Blume–Capel model on the body-centred tetragonal lattice, with J₁, J₂, J₃, J₄, h and D

The infinite body-centred tetragonal lattice consists of the integer points (x, y, z) with all three coordinates even or all odd, with metric R² = x² + y² + 3z². Each site has a spin S = 0 or ±1, and H = Σ J SᵢSⱼ + Σ D Sᵢ² − Σ h Sᵢ, counting each pair once, with couplings labelled by symmetry class.

class | R² | example | pairs per site
1 | 4 | (0,0,0) to (2,0,0) | 2
2 | 5 | (0,0,0) to (1,1,1) | 4
3 | 8 | (0,0,0) to (2,2,0) | 2
4 | 12 | (0,0,0) to (0,0,2) | 1

Bound the ground-state energy per site, E₀, for (J₁, J₂, J₃, J₄, h, D) = (10, 10, 4, 7, 22, 21), (12, 8, 5, 1, 102, 8), (4, 3, 3, 1, 49, 7) and (5, 2, 2, 2, 16, 1).

With spatial averages M = ⟨S⟩, Q = ⟨S²⟩ and C = ⟨SᵢSⱼ⟩, the energy per site is E = 2J₁C₁ + 4J₂C₂ + 2J₃C₃ + J₄C₄ − hM + DQ. An inequality that holds in every state of a small cluster can be averaged over all the cluster's symmetry images. That makes it a linear constraint on these moments in any configuration, periodic or not. Below, a, b, c, … are the values on a cluster's sites, in order, and brackets give the classes of their pairs. Each step adds a constraint that the last optimum violates, and minimizes E again. The steps were picked from a wider search, with the final certificate known.

For (10, 10, 4, 7, 22, 21), E = −22M + 21Q + 20C₁ + 40C₂ + 8C₃ + 7C₄. Term by term, E ≥ −97 at the moments (M, Q, C₁, C₂, C₃, C₄) = (1, 0, −1, −1, −1, −1).
On the site a (0,0,0), the integer N = a has ⟨N⟩ = M and ⟨N²⟩ = Q, so N(N−1) ≥ 0 gives L₁ = −M + Q ≥ 0. It was −1 at the last optimum; now linear programming gives E ≥ −76 at (1, 1, −1, −1, −1, −1).
On (0,0,0), (1,1,1) [in class 2], (a+b)(a+b−1) ≥ 0 gives L₂ = −M + Q + C₂ ≥ 0. It was −1; now E ≥ −54 at (0, 1, −1, −1, −1, −1).
On the triangle a (0,0,0), b (2,0,0), c (1,1,1) [ab in class 1; ac, bc in 2], (a+b+c)(a+b+c−1) ≥ 0 gives L₃ = −3M + 3Q + 2C₁ + 4C₂ ≥ 0. It was −3; now E ≥ −32 at (−1, 1, −1, −1, −1, −1).
On the octahedron a (1,1,−1), b (0,0,0), c (2,0,0), d (0,2,0), e (2,2,0), f (1,1,1) [bc, bd, ce, de in 1; ab, ac, ad, ae, bf, cf, df, ef in 2; be, cd in 3; af in 4], N = a+b+c+d+e+f has ⟨N⟩ = 6M and ⟨N²⟩ = 6Q + 8C₁ + 16C₂ + 4C₃ + 2C₄, so N(N−1) ≥ 0 gives L₄ = −3M + 3Q + 4C₁ + 8C₂ + 2C₃ + C₄ ≥ 0. It was −9; now E ≥ −4 at (1, 1, −1, 1/2, 1/2, −1).
On (0,0,0), (0,0,2) [in class 4], (a+b)(a+b−1) ≥ 0 gives L₅ = −M + Q + C₄ ≥ 0. It was −1; now E ≥ −1 at (1, 1, −1, 1/2, 0, 0).
On the sites of L₄, N = a+b+c+d+e+f has ⟨N⟩ = 6M and ⟨N²⟩ = 6Q + 8C₁ + 16C₂ + 4C₃ + 2C₄, so (N−1)(N−2) ≥ 0 gives L₆ = 1 − 9M + 3Q + 4C₁ + 8C₂ + 2C₃ + C₄ ≥ 0. It was −5; now E ≥ −1/6 at (1/6, 1/6, −1, 1/2, 0, 0).
The certificate is E + 1/6 = 2L₃ + (23/6)L₄ + 3L₅ + (1/6)L₆, in which no term is negative. From above, a search of periodic cells suggests S = +1 where 3x + 2y + 3z ≡ 0 mod 12; otherwise S = 0 (6-site cell). Per cell SᵢSⱼ sums to 0 over 12, 0 over 24, 0 over 12 and 0 over 6 pairs, and the moments are (1/6, 1/6, 0, 0, 0, 0), so E₀ = −1/6.
Relative to the ordering energy (a uniformly random configuration’s energy minus this one’s), 14 + 1/6 = 85/6, the gap went 684%, 535%, 380%, 225%, 27%, 5.9%, 0, and dropping one constraint reopens it to 14% (L₃), 182% (L₄), 21% (L₅) or 5.9% (L₆). The simpler choice of S = 0 everywhere has moments (0, 0, 0, 0, 0, 0), so the certificate's nonzero term is L₆ = 1, and it lies (1/6)·1 = 1/6 above the lower bound.

For (12, 8, 5, 1, 102, 8), E = −102M + 8Q + 24C₁ + 32C₂ + 10C₃ + C₄. With L₁ to L₆, E ≥ −85 at (1, 1, −1, 1, 0, 1).
On (0,0,0), (2,0,0) [in class 1], −a − b + ab ≥ −1 in all 3² states, so L₇ = 1 − 2M + C₁ ≥ 0. It was −2; now E ≥ −71 at (1, 1, 1, 1/4, −1, 1).
On the sites of L₂, −a − b + ab ≥ −1 in all 3² states, so L₈ = 1 − 2M + C₂ ≥ 0. It was −3/4; now E ≥ −53 at (13/18, 13/18, 4/9, 4/9, −1, 0).
On the sites of L₄, N = a+2b+2c+2d+2e+f has ⟨N⟩ = 10M and ⟨N²⟩ = 18Q + 32C₁ + 32C₂ + 16C₃ + 2C₄, so (N−5)(N−6) ≥ 0 gives L₉ = 15 − 55M + 9Q + 16C₁ + 16C₂ + 8C₃ + C₄ ≥ 0. It was −12; now E ≥ −79/2 at (1, 1, 1, 1, −1/4, 1).
On (0,0,0), (2,2,0) [in class 3], −a − b + ab ≥ −1 in all 3² states, so L₁₀ = 1 − 2M + C₃ ≥ 0. It was −5/4; now E ≥ −39 at (3/5, 1, 1/5, 1/5, 1/5, 1).
The certificate is E + 39 = (24/5)L₇ + (64/5)L₈ + (6/5)L₉ + (2/5)L₁₀ + (14/5)(1 − Q) + (1/5)(1 − C₄). Take S = −1 where 2x + y ≡ 0 mod 5; otherwise S = +1 (5-site cell). Per cell SᵢSⱼ sums to 2 over 10, 4 over 20, 2 over 10 and 5 over 5 pairs, which matches the optimum, so E₀ = −39.
Relative to the ordering energy, 16/3 + 39 = 133/3, the gap went 104%, 72%, 32%, 1.1%, 0, and dropping one constraint reopens it to 6.8% (L₇), 21% (L₈), 12% (L₉) or 1.1% (L₁₀). As M = 3/5 − (16/25)L₇ − (16/25)L₈ + (1/25)L₉ − (8/25)L₁₀ + (9/25)(1 − Q) + (1/25)(1 − C₄), any configuration within ε of E₀ has 3/5 − (4/5)ε ≤ M ≤ 3/5 + (1/5)ε.

For (4, 3, 3, 1, 49, 7), E = −49M + 7Q + 8C₁ + 12C₂ + 6C₃ + C₄. With L₁ to L₁₀, E ≥ −317/17 at (25/34, 25/34, 8/17, 8/17, 8/17, 0).
On the rhombus a (0,0,0), b (−1,−1,1), c (1,1,1), d (0,0,2) [ab, ac, bd, cd in 2; bc in 3; ad in 4], N = a+b+c+d has ⟨N⟩ = 4M and ⟨N²⟩ = 4Q + 8C₂ + 2C₃ + 2C₄, so (N−2)(N−3) ≥ 0 gives L₁₁ = 3 − 10M + 2Q + 4C₂ + C₃ + C₄ ≥ 0. It was −9/17; now E ≥ −73/4 at (23/32, 23/32, 7/16, 7/16, 7/16, 9/16).
On a (0,0,0), b (2,0,0), c (0,2,0), d (2,2,0), e (1,1,1) [ab, ac, bd, cd in 1; ae, be, ce, de in 2; ad, bc in 3], N = a+b+c+d+e has ⟨N⟩ = 5M and ⟨N²⟩ = 5Q + 8C₁ + 8C₂ + 4C₃, so (N−3)(N−4) ≥ 0 gives L₁₂ = 12 − 35M + 5Q + 8C₁ + 8C₂ + 4C₃ ≥ 0. It was −13/16; now E ≥ −88/5 at (4/5, 4/5, 3/5, 3/5, 3/5, 2/5).
On the sites of L₄, N = a+b+c+d+e+f has ⟨N⟩ = 6M and ⟨N²⟩ = 6Q + 8C₁ + 16C₂ + 4C₃ + 2C₄, so (N−4)(N−5) ≥ 0 gives L₁₃ = 10 − 27M + 3Q + 4C₁ + 8C₂ + 2C₃ + C₄ ≥ 0. It was −2/5; now E ≥ −52/3 at (2/3, 2/3, 1/3, 1/2, 1/3, 0).
The certificate is E + 52/3 = L₁ + (5/3)L₁₀ + (1/3)L₁₁ + (2/3)L₁₂ + (2/3)L₁₃. Take S = 0 where 3x + 2y + 3z ≡ 0, 4 mod 12; otherwise S = +1 (6-site cell). Per cell SᵢSⱼ sums to 5 over 12, 10 over 24, 4 over 12 and 2 over 6 pairs, and the moments are (2/3, 2/3, 5/12, 5/12, 1/3, 1/3), so E₀ = −52/3.
Relative to the ordering energy, 14/3 + 52/3 = 22, the gap went 6.0%, 4.2%, 1.2%, 0, and dropping one constraint reopens it to 2.7% (L₁), 9.0% (L₁₀), 0.30% (L₁₁), 1.8% (L₁₂) or 1.2% (L₁₃). The simpler choice of S = 0 at (0,0,0); otherwise S = +1, with periods (1,1,1), (3,−1,−1), (−1,3,−1) (4-site cell) has moments (3/4, 3/4, 1/2, 9/16, 1/2, 1/2), so the certificate's nonzero term is L₁₁ = 1/4, and it lies (1/3)·(1/4) = 1/12 above the lower bound.

For (5, 2, 2, 2, 16, 1), E = −16M + Q + 10C₁ + 8C₂ + 4C₃ + 2C₄. With L₁ to L₁₃, E ≥ −11 at (0, 1, −1, 1/2, −1, −1).
On the square a (0,0,0), b (2,0,0), c (0,2,0), d (2,2,0), add these lines, whose means follow the arrows:
  −(a + b + c + d) → −4M
  ab + ac + bd + cd → 4C₁
  ad + bc → 2C₃
Over 3⁴ states the least sum is −2, so L₁₄ = 1 − 2M + 2C₁ + C₃ ≥ 0. It was −2; now E ≥ −23/3 at (1/6, 1, −2/3, −1/24, 2/3, −5/6).
On the sites of L₅, −a − b + ab ≥ −1 in all 3² states, so L₁₅ = 1 − 2M + C₄ ≥ 0. It was −1/6; now E ≥ −15/2 at (1/6, 1, −2/3, −1/16, 2/3, −2/3).
On the octahedron a (1,1,−1), b (0,0,0), c (2,0,0), d (0,2,0), e (2,2,0), f (1,1,1), add:
  −(a + b + c + d + e + f) → −6M
  bc + bd + ce + de → 4C₁
  ab + ac + ad + ae + bf + cf + df + ef → 8C₂
  be + cd → 2C₃
  af → C₄
Over 3⁶ states the least sum is −3, so L₁₆ = 3 − 6M + 4C₁ + 8C₂ + 2C₃ + C₄ ≥ 0. It was −1/2; now E ≥ −43/6 at (1/6, 5/6, −2/3, 0, 2/3, −2/3).
The certificate is E + 43/6 = (1/6)L₄ + (1/6)L₆ + 2L₇ + 2L₁₄ + L₁₅ + (2/3)L₁₆. Take S = 0 where 3x + y + 3z ≡ 0, 3 mod 12; S = −1 for 4, 7, 8, 11; otherwise S = +1 (12-site cell). Per cell SᵢSⱼ sums to −16 over 24, 0 over 48, 16 over 24 and −8 over 12 pairs, which matches the optimum, so E₀ = −43/6.
Relative to the ordering energy, 2/3 + 43/6 = 47/6, the gap went 49%, 6.4%, 4.3%, 0, and dropping one constraint reopens it to 2.0% (L₆), 6.4% (L₇), 49% (L₁₄), 2.1% (L₁₅) or 4.3% (L₁₆). Dropping just L₄ costs nothing. For general couplings the multipliers are (4J₁ − 4J₃ + 2J₄ − h + D)/6 on L₄, (4J₃ + h + D − 4J₁ − 2J₄)/6 on L₆, 2J₁ − 4J₃ on L₇, 2J₃ − J₂ on L₁₄, (2J₄ − J₂)/2 on L₁₅ and (3J₂ − 2D)/6 on L₁₆. Varying h alone, the proof holds for 15 ≤ h ≤ 17. Below 15 the structure is beaten by S = −1 where x + y + z ≡ 0, 1 mod 4; otherwise S = +1 (4-site cell), with moments (0, 1, −1, 0, 1, −1). Above 17 it is beaten by S = −1 where x + y + z ≡ 0 mod 3; otherwise S = +1 (3-site cell), with moments (1/3, 1, −1/3, 0, 1/3, −1/3).

The searches whose results were kept took 0.6 s.